The order of the levels of a one-electron model of Ru

In the continuum in three dimensions, H = −½∇² + V(r) in atomic units, with V(r) = −(1 + 43/(1 + 3.4(e^(1.4r) − 1)))/r. The parameters are round model values. A level's label starts with its number of radial nodes plus ℓ + 1. In what order do the bound levels come, as 44 spin-½ particles fill them, and how short a proof does each step have?

Bounds are rounded outwards (lower ones down, upper ones up), and each staircase's heights away from the curve that it bounds, sometimes with an extra margin. Gaps between levels come from the printed numbers.

At a fixed energy ε, w = √r times the radial function obeys w″ = Qw in the variable ln r, with Q = (ℓ + ½)² + 2r²(V − ε). By Sturm's theorem its zeros count the sector's levels below ε, and raising Q can only remove zeros. So a staircase above Q can prove that one level is below ε, and a staircase below Q that the next is above. The table lists consecutive levels from a validated integration, leaving out the deepest, with the running number of states. It then gives the gap to the next level, between the middles of their intervals and relative to the lower one's binding energy, a separating ε, and the fewest steps found for the two staircases, with at most 60 each and round radii.

level | E between | states | gap | ε | steps
3s | −18.59 and −18.58 | 12 | 17% | – | none found
3p | −15.38 and −15.37 | 18 | 40% | −12 | 25 + 9
3d | −9.237 and −9.236 | 28 | 76% | −6 | 11 + 12
4s | −2.254 and −2.253 | 30 | 40% | – | none found
4p | −1.353 and −1.352 | 36 | 85% | −0.5 | 15 + 16
5s | −0.2027 and −0.2026 | 38 | 44% | – | none found
5p | −0.1139 and −0.1138 | 44 | 12% | – | none found
4d | −0.1001 and −0.1000 | 54 | 27% | – | none found
6s | −0.07270 and −0.07269 | 56 | 30% | – | none found
6p | −0.05123 and −0.05122 | 62 | – | – | –
In this model the 44 particles close the 5p shell, at least 0.0137 below 4d.

Two of these pairs of staircases are written out below. On a step of height ±k², let a be k times its length in ln r. Then y = w′/w becomes k(y + k tanh a)/(k + y tanh a) for +k², and k(y − k tan a)/(k + y tan a) for −k². A finite first step starts w at y = k, and the last step adds a zero if it's entered with y < −k. A wall is an infinitely high step, which starts w at zero or ends the count. Each row gives the radius where a step ends, its height (proved in interval arithmetic), a, the new y and the zeros so far. The proof itself uses unrounded a and y.

For 3d < −6, Q = 6.25 − 2r + 12r² − 430r/(17e^(1.4r) − 12), and a staircase above Q must give at least one zero:
r | height | a | y | zeros
0.07 | 6.26 | – | 2.502 | 0
0.11 | 1.71 | 0.5910 | 1.586 | 0
0.145 | 0.14 | 0.1034 | 1.131 | 0
0.185 | −0.85 | 0.2246 | 0.7187 | 0
0.235 | −1.64 | 0.3064 | 0.2664 | 0
0.41 | −2.24 | 0.8330 | −1.154 | 0
0.49 | −1.53 | 0.2205 | −1.810 | 0
0.6 | −0.05 | 0.04529 | −2.874 | 0
0.76 | 2.9 | 0.4026 | −6.262 | 0
1.3 | 17.92 | 2.272 | 4.726 | 1
∞ | wall | – | – | 1

For 4s > −6, Q = 0.25 − 2r + 12r² − 430r/(17e^(1.4r) − 12), and a staircase below Q must give at most three zeros:
r | height | a | y | zeros
0.0017 | 0.1 | – | 0.3162 | 0
0.0044 | −0.13 | 0.3429 | 0.1428 | 0
0.0074 | −0.38 | 0.3205 | −0.05739 | 0
0.011 | −0.67 | 0.3245 | −0.3408 | 0
0.0165 | −1.1 | 0.4253 | −0.9565 | 0
0.026 | −1.78 | 0.6067 | −3.746 | 0
0.072 | −4.39 | 2.134 | −0.1120 | 1
0.105 | −5.7 | 0.9008 | −3.322 | 1
0.62 | −8.59 | 5.205 | 0.6886 | 3
0.82 | −5.74 | 0.6698 | −0.9847 | 3
1.1 | −1.81 | 0.3952 | −2.225 | 3
∞ | 5.54 | – | k ≈ 2.354 | 3

For 4p < −0.5, Q = 2.25 − 2r + r² − 430r/(17e^(1.4r) − 12), and a staircase above Q must give at least three zeros:
r | height | a | y | zeros
0.0235 | 2.26 | – | 1.503 | 0
0.04 | 0.39 | 0.3322 | 0.9616 | 0
0.057 | −0.7 | 0.2963 | 0.5227 | 0
0.075 | −1.68 | 0.3557 | 0.03584 | 0
0.1 | −2.58 | 0.4621 | −0.7557 | 0
0.22 | −3.63 | 1.502 | 5.967 | 1
0.29 | −6.63 | 0.7113 | 1.251 | 1
0.76 | −7.46 | 2.631 | 3.736 | 2
1.05 | −6.03 | 0.7937 | 0.4866 | 2
1.3 | −4.67 | 0.4615 | −0.5290 | 2
1.6 | −3.04 | 0.3620 | −1.344 | 2
2 | −0.96 | 0.2186 | −2.246 | 2
2.65 | 2.31 | 0.4277 | −4.042 | 2
4.4 | 12.58 | 1.798 | 8.689 | 3
∞ | wall | – | – | 3

For 5s > −0.5, Q = 0.25 − 2r + r² − 430r/(17e^(1.4r) − 12), and a staircase below Q must give at most four zeros:
r | height | a | y | zeros
0.00165 | 0.1 | – | 0.3162 | 0
0.0039 | −0.1 | 0.2720 | 0.1783 | 0
0.0063 | −0.3 | 0.2627 | 0.02852 | 0
0.01 | −0.6 | 0.3579 | −0.2576 | 0
0.0165 | −1.1 | 0.5252 | −1.009 | 0
0.0245 | −1.7 | 0.5154 | −3.112 | 0
0.063 | −4 | 1.889 | 0.5172 | 1
0.084 | −5 | 0.6433 | −0.9878 | 1
0.115 | −6.2 | 0.7821 | −5.713 | 1
0.245 | −9 | 2.269 | −0.6541 | 2
1.3 | −10.2 | 5.330 | 2.983 | 4
1.65 | −6.7 | 0.6171 | 0.6306 | 4
2 | −4.8 | 0.4215 | −0.3115 | 4
2.65 | −3 | 0.4874 | −1.359 | 4
3.5 | 0.3 | 0.1524 | −2.043 | 4
∞ | 4.8 | – | k ≈ 2.191 | 4